Sharing the kinetic energy among the terms of the potential 0.5 ln r + 0.25r + r⁶ in two dimensions

In the continuum in two dimensions, H = −∇² + V(r) (ħ = 1, mass ½), with V(r) = 0.5 ln r + 0.25r + r⁶. Bound the lowest level E for |m| = 1, |m| = 2 and |m| = 4 by splitting H into three one-term problems. Errors, in brackets, are relative to the kinetic energy.

Bounds are rounded outwards (lower ones down, upper ones up), and the scaled levels ε are rounded down. Errors come from the printed numbers.

Give each term a share x of T = −∇². The lowest level of a sum is at least the sum of the lowest levels, which by scaling are 0.5[ε − ½ ln(0.5/x)] for 0.5 ln r, 0.25^(2/3) x^(1/3) ε for 0.25r and x^(3/4) ε for r⁶. Each ε is the level for coefficients of unit size. It depends on λ, where the centrifugal term is (λ² − ¼)/r². Validated node counts bound ε from below. The best shares make ⟨T⟩ equal in the pieces' own ground states. Next, λ²/r² can have its own shares y, so that a piece's kinetic part is proportional to x(−d²/dr² − 1/(4r²)) + yλ²/r², and its own λ is λ√(y/x). The best y make the pieces agree on ⟨1/r²⟩ too. Moments are uncertified, as is a piece's slack, which is its energy in the true state minus its lowest level. Errors are measured from the middle of the true level's interval.

For |m| = 1, λ = 1, and the true level has 6.4263 < E < 6.4264, ⟨T⟩ ≈ 4.82 and ⟨1/r²⟩ ≈ 2.15. With ε = 1.38618, 2.87209 and 6.29849, equal shares give 0.592 + 0.790 + 2.763, or E ≥ 4.14 (47%), and ⟨T⟩ ≈ 0.750, 0.790 and 6.22. Shares 0.0519, 0.0222 and 0.9259 give 0.1268 + 0.3203 + 5.9451, or E ≥ 6.392 (0.71%), with ⟨T⟩ ≈ 4.82, 4.81 and 4.82, and ⟨1/r²⟩ ≈ 2.79, 2.56 and 2.11. With both kinds of share:
term | x | y | own λ | ε | level | ⟨1/r²⟩ | share of slack
0.5 ln r | 0.028 | 0.0817 | 1.7082 | 1.73079 | 0.1448 | 2.15 | 73%
0.25r | 0.016 | 0.0309 | 1.3897 | 3.25649 | 0.3256 | 2.15 | 23%
r⁶ | 0.956 | 0.8874 | 0.96345 | 6.14798 | 5.9440 | 2.15 | 4%
This sums to E ≥ 6.414 (0.26%), so y removes 64% of the error. The radial function r exp(−½(r/b)²) has ⟨H⟩ ≈ 2/b² + 0.105696 + 0.5 ln b + 0.332335b + 24b⁶. At b = 0.633 that is 4.991 − 0.123 + 0.210 + 1.544, so E ≤ 6.63 (4.2%). The radial function r exp(−½(r/b)^2.6) has ⟨H⟩ ≈ 3.10952/b² + 0.0138161 + 0.5 ln b + 0.273028b + 5.58796b⁶. At b = 0.802 that is 4.8344 − 0.0965 + 0.2190 + 1.4870, so E ≤ 6.444 (0.37%).

For |m| = 2, λ = 2, and the true level has 11.07424 < E < 11.07425, ⟨T⟩ ≈ 8.21 and ⟨1/r²⟩ ≈ 1.25. With ε = 1.84437, 3.8175 and 10.8219, equal shares give 0.821 + 1.050 + 4.747, or E ≥ 6.61 (54%), and ⟨T⟩ ≈ 0.750, 1.05 and 10.7. Shares 0.0304, 0.0152 and 0.9544 give 0.2221 + 0.3753 + 10.4496, or E ≥ 11.047 (0.33%), with ⟨T⟩ ≈ 8.22, 8.23 and 8.21, and ⟨1/r²⟩ ≈ 1.51, 1.43 and 1.24. With both kinds of share:
term | x | y | own λ | ε | level | ⟨1/r²⟩
0.5 ln r | 0.013 | 0.0418 | 3.5863 | 2.30441 | 0.23979 | 1.25
0.25r | 0.009 | 0.0197 | 2.9590 | 4.62521 | 0.38180 | 1.25
r⁶ | 0.978 | 0.9385 | 1.9592 | 10.6229 | 10.44714 | 1.25
This sums to E ≥ 11.0687 (0.068%), so y removes 80% of the error. The radial function r² exp(−½(r/b)^2.7) has ⟨H⟩ ≈ 5.32082/b² + 0.103138 + 0.5 ln b + 0.318664b + 9.65793b⁶. At b = 0.804 that is 8.2313 − 0.0059 + 0.2562 + 2.6087, so E ≤ 11.091 (0.20%).

For |m| = 4, λ = 4, and the true level has 22.29539 < E < 22.29540, ⟨T⟩ ≈ 16.5 and ⟨1/r²⟩ ≈ 0.774. With ε = 2.39627, 5.42902 and 21.9019, equal shares give 1.097 + 1.494 + 9.608, or E ≥ 12.1 (62%), and ⟨T⟩ ≈ 0.750, 1.49 and 21.6. Shares 0.0151, 0.00906 and 0.97584 give 0.3232 + 0.4491 + 21.5038, or E ≥ 22.276 (0.12%), with ⟨T⟩ ≈ 16.6, 16.5 and 16.5, and ⟨1/r²⟩ ≈ 0.878, 0.848 and 0.772. With both kinds of share:
term | x | y | own λ | ε | level | ⟨1/r²⟩
0.5 ln r | 0.0052 | 0.0184 | 7.5243 | 2.95473 | 0.33588 | 0.776
0.25r | 0.0045 | 0.0107 | 6.1680 | 6.93936 | 0.45466 | 0.776
r⁶ | 0.9903 | 0.9709 | 3.9606 | 21.6605 | 21.50273 | 0.774
This sums to E ≥ 22.2932 (0.013%), so y removes 89% of the error. The radial function r⁴ exp(−½(r/b)^2.7) has ⟨H⟩ ≈ 9.87727/b² + 0.216352 + 0.5 ln b + 0.393327b + 25.2598b⁶. At b = 0.773 that is 16.5302 + 0.0876 + 0.3040 + 5.3890, so E ≤ 22.311 (0.095%).